Casimir inequalities for the spin-(1, ½) Heisenberg comb

Each cell n ∈ ℤ has spins aₙ and bₙ of lengths 1 and ½ (ħ = 1), and

H = Σₙ [2 aₙ·aₙ₊₁ + aₙ·bₙ].

Bound the ground-state energy per cell, e, in exact rationals by adding angular momenta.

Bounds and percentage ranges are rounded outwards (lower ends down, upper ends up). The gap and percentages come from the printed bounds.

Averaged over n, let x = ⟨aₙ·aₙ₊₁⟩ and y = ⟨aₙ·bₙ⟩, so that e = 2x + y. A block here is two groups of spins, with one coupling inside each and one between them. The pairs in a group of total length A add up to [A(A + 1) − Σs(s + 1)]/2, and groups of lengths A ≥ B have a scalar product in [−B(A + 1), AB]. A block's lowest level is a linear inequality on the means, and a linear program combines these.

Single bonds give x ≥ −2 and y ≥ −1, so e ≥ −4 − 1 = −5.

Blocks of three spins:
- a₂·(a₁ + a₃) ≥ −1×(2 + 1), so x ≥ −3/2 (the last optimum had −2).
Then e = 2x + y ≥ −3 − 1 = −4. An optimal point is x = −3/2, y = −1.

Blocks of four spins:
- a₂·(a₁ + b₂ + a₃) ≥ −1×(5/2 + 1), so 2x + y ≥ −7/2 (was −4).
Then e = (2x + y) ≥ −7/2 = −3.5. An optimal point is x = −3/2, y = −1/2. Such blocks of five or six gain nothing in x and y alone.

All two-group blocks of up to six among seven consecutive spins (ordered a₁, b₁, a₂, …), with 10 unknowns, stay at −7/2.

From above, take products of blocks in which two groups at full length are coupled to their least total spin. The projection theorem gives the moments, and a bond between blocks has their product. Periods of 1, 2, 3 and 4 cells were searched.
- Single spins, repeated every two cells: point a₁, b₂ up and b₁, a₂ down. Then x = −1 and y = −1/2, so e ≤ −5/2 = −2.5.
- Pairs: nothing lower was found.
- Up to five spins, repeated every four cells: couple a₂ + b₃ + a₄ (spin 5/2) with a₃ to total spin 3/2, pointing down, so that, for example, ⟨a₃·b₃⟩ = −7/10, ⟨a₂·a₃⟩ = −7/5, ⟨bᶻ₃⟩ = −21/50, ⟨aᶻ₂⟩ = −21/25 and ⟨aᶻ₃⟩ = 3/5; point a₁, b₂, b₄ up and b₁ down. Then x = (−2×21/25 − 2×7/5)/4 = −28/25 and y = (−1/2 − 2×21/50 − 7/10)/4 = −51/100, so e ≤ −11/4 = −2.75.

Numerically, weighted clusters of 10 spins certify e ≥ −3.374 (1 s for the best cluster tried), and a matrix-product state of bond dimension 32 certifies e ≤ −3.276 (0.7 s). The gap between the rational bounds −7/2 and −11/4 is 0.750, about 23% of |e| ≈ 3.276. By the numerical bounds, the rational lower bound's own error is 16 to 30% of that gap.

The matrix-product state has x = −1.301 and y = −0.674 (uncertified).

With coupling J on the y bonds, e = 2x + Jy. The inequalities above give:

J | optimal x, y | e ≥
0 to 1 | −3/2, −1/2 | −3 − (1/2)J
1 to 8 | −5/4, −1 | −5/2 − J